A band-filling lower bound for the attractive Hubbard model on the square lattice with diagonal bonds at n = 1

Spin-½ electrons move on an infinite two-dimensional lattice. The bond vectors, in the lattice basis, are of two types:
  α (sides): (1,0), (0,1), with t = 1
  β (diagonals): (1,1), (1,−1), with t = −0.3
Each site has eight bonds.

  H = −Σ_bonds t T_ij + Σ_sites U d_i,

with T_ij = Σ_σ (c†_iσ c_jσ + h.c.), n_i = n_i↑ + n_i↓ and d_i = n_i↑ n_i↓. Here U = −4. There is n = 1 electron per site, and e is the ground-state energy per site. How well does Pauli's principle for the Hubbard operators bound e?

Bounds are rounded outwards (lower ones down, upper ones up). Gaps and percentages come from the printed numbers.

All sites are equivalent, so a ground state averaged over lattice symmetries and spin rotations has ⟨n_iσ⟩ = 1/2. Split c_σ into ξ_σ = c_σ(1 − n_−σ) and η_σ = c_σ n_−σ. Their mean anticommutators are 1/2 and 1/2, with no cross term. On a site Σ_σ η†η = 2d and ξ†η = 0, so for any μ and λ, H − μN is a quadratic form in (ξ, η). Each level ε of the hopping matrix gives it the block [[ε − μ, ε − λ], [ε − λ, ε − μ − 2]]. Since 0 ≤ A†A ≤ {A, A†} for any sum A of these operators, the matching block of occupations lies between 0 and diag(1/2, 1/2). Its least energy f is the sum of the negative eigenvalues of that diagonal matrix times the form's block. They solve E² − τE + D = 0, with τ the product's trace and D its determinant. With both spins,
  e ≥ μ + 2 avg f(ε),
where avg is the mean over the levels.

The band is ε = −2 cos k₁ − 2 cos k₂ + 0.6 cos(k₁ + k₂) + 0.6 cos(k₁ − k₂). Let w sum the products of t over the walks of j steps from the origin to each site. By j:
    1: 1 on (−1,0), (0,−1), (0,1), (1,0); −0.3 on (−1,−1), (−1,1), (1,−1), (1,1). Σw² = 4.36.
    2: 4.36 on (0,0); 2 on 4 sites; −1.2 on 4 sites; 1.18 on 4 sites; −0.6 on 8 sites; 0.09 on 4 sites. Σw² = 49.2516.
    3: 10.62 on 4 sites; −7.2 on (0,0); −5.643 on 4 sites; 3.81 on 8 sites; −3.6 on 4 sites; −1.8 on 4 sites; 1.54 on 4 sites; −0.981 on 8 sites; 0.27 on 8 sites; −0.027 on 4 sites. Σw² = 829.0516.
    4: 49.2516 on (0,0); 33.72 on 4 sites; −30.744 on 4 sites; 23.7544 on 4 sites; −16.896 on 8 sites; 10.4496 on 4 sites; −7.848 on 4 sites; 7.24 on 8 sites; −4.032 on 8 sites; 2.1286 on 4 sites; −1.524 on 8 sites; 1.08 on 4 sites; 0.5724 on 8 sites; −0.108 on 8 sites; 0.0081 on 4 sites. Σw² ≈ 16572.
The moment M_j = avg ε^j is (−1)^j w at the start, and M_2j = Σw². These and longer walks give M_1 = 0, M_2 = 4.36, M_3 = 7.2, M_4 = 49.2516, M_5 = 163.44, M_6 = 829.0516, M_7 = 3468.024 and M_8 ≈ 16572. Numbers marked ≈ are rounded from exact fractions, which the later steps use.

A site's |t| add up to 5.2, so x = ε/5.2 lies in [−1, 1], and any polynomial p(x) ≤ f there gives a bound. It suffices that p ≤ 0, p ≤ τ and p² − τp + D ≥ 0, which exact root isolation confirms. The mean of x^j is M_j/5.2^j, shown rounded where it is long.
  μ = −1.1, λ = 0: τ = ε + 0.1, D = 0.05ε − 0.2475, p = −2.921x² + 2.6x − 0.637, and −1.1 + 2(−0.637 − 2.921 × 109/676) gives e ≥ −3.3160.
  μ = −1.5, λ = −0.7: τ = ε + 0.5, D = −0.1ε − 0.31, p = −1.051x⁴ + 2.958x³ − 3.006x² + 1.377x − 0.421, and −1.5 + 2(−0.421 − 3.006 × 109/676 + 2.958 × 0.051206 − 1.051 × 0.067361) gives e ≥ −3.1501.
  μ = −1.4, λ = −0.4: τ = ε + 0.4, D = −0.25, p = −1.946x⁶ − 1.111x⁵ + 4.114x⁴ + 1.509x³ − 4.341x² + 1.9x − 0.382, and −1.4 + 2(−0.382 − 4.341 × 109/676 + 1.509 × 0.051206 + 4.114 × 0.067361 − 1.111 × 0.042987 − 1.946 × 0.041934) gives e ≥ −3.1139.
For the last, with each entry rounded from its exact value:
ε | τ | D | roots | f | p
−5.2 | −4.800 | −0.250 | −4.852, 0.052 | −4.852 | −4.853
−3.9 | −3.500 | −0.250 | −3.570, 0.070 | −3.570 | −3.666
−2.6 | −2.200 | −0.250 | −2.308, 0.108 | −2.308 | −2.344
−1.3 | −0.900 | −0.250 | −1.123, 0.223 | −1.123 | −1.135
0 | 0.400 | −0.250 | −0.339, 0.739 | −0.339 | −0.382
1.3 | 1.700 | −0.250 | −0.136, 1.836 | −0.136 | −0.140
2.6 | 3.000 | −0.250 | −0.081, 3.081 | −0.081 | −0.137
3.9 | 4.300 | −0.250 | −0.057, 4.357 | −0.057 | −0.070
5.2 | 5.600 | −0.250 | −0.044, 5.644 | −0.044 | −0.257

Upper bounds come from trial states. Uncorrelated sites, filled at random so as to minimize just the on-site terms, have energy −2. A BCS state (on-site pair amplitudes up to 0.35) gives e ≤ −2.8316. Separate strips holding 3/4 of the bonds, in matrix-product states of bond dimension 50, give e ≤ −2.7431. A gap is the distance from a lower bound to −2.8316, relative to the energy −2 + 2.8316 = 0.8316 gained over the uncorrelated sites.

Higher degrees use longer walks:
highest degree allowed | μ | λ | lower bound | gap | seconds
2 | −1.1 | 0 | −3.3160 | 58% | 0.3
4 | −1.5 | −0.7 | −3.1501 | 38% | 0.2
6 | −1.4 | −0.4 | −3.1139 | 34% | 0.3
8 | −1.4 | −0.45 | −3.0683 | 28% | 0.3
12 | −1.38 | −0.44 | −3.0631 | 28% | 0.5
16 | −1.4 | −0.46 | −3.0608 | 28% | 0.9
24 | −1.54 | −0.45 | −3.0602 | 27% | 4

Bounding the two parts of H separately gives −1.6763 for the free band (at degree 24) and −2 for the on-site term, or −3.6763 together, a gap of 102%. The table's last row closes 73% of that. With λ = μ, so that no multiple of ξ†η = 0 is added to H − μ Σ c†c, degree 24 gives −3.3155 in place of −3.0602.

Anderson's bound instead spreads one cell of H − μN over equivalent terms of an operator h on the sites 00 01 02 10 11 12, numbered from 1, and takes its lowest level over all particle numbers. Sites are named by position, so 10 is the site at (1,0). The best weights, at μ = −2.83, round to
  h = −1.08(T_12 + T_23 + T_45 + T_56)/4 − 0.37(T_14 + T_36)/2 − 0.55 T_25 + 0.6(T_15 + T_24 + T_26 + T_35)/4 − 1.22(d_1 + d_3 + d_4 + d_6)/4 − 2.78(d_2 + d_5)/2 + 0.97(n_1 + n_3 + n_4 + n_6)/4 + 1.86(n_2 + n_5)/2.
With 0, 1, 2, … electrons the lowest levels are about 0.00, −0.02, −0.29, −0.25, −0.40, −0.35, −0.474, −0.39, −0.467, −0.22, −0.07, 0.96, 1.66. The proved minimum gives e ≥ −0.4745 − 2.83 = −3.3045. A separate certificate, not shown, has less rounded coefficients, and its own minimum over all particle numbers gives −3.3044.
Below, U varies, and new upper bounds are from mean-field states.
U | separate parts | degree 24 | cluster | upper bound
−1 | −2.1763 | −1.9598 | −2.2896 | −1.9121
−2 | −2.6763 | −2.2966 | −2.6066 | −2.1746
−4 | −3.6763 | −3.0602 | −3.3044 | −2.8316
−8 | −5.6763 | −4.7661 | −4.8879 | −4.4971
−16 | −9.6763 | −8.4766 | −8.4938 | −8.2655
The cluster never beats the degree-24 bound here.

Result: −3.0602 ≤ e ≤ −2.8316, a gap of 27%. The lower bound comes from band filling at degree 24, by a separate certificate that is not shown.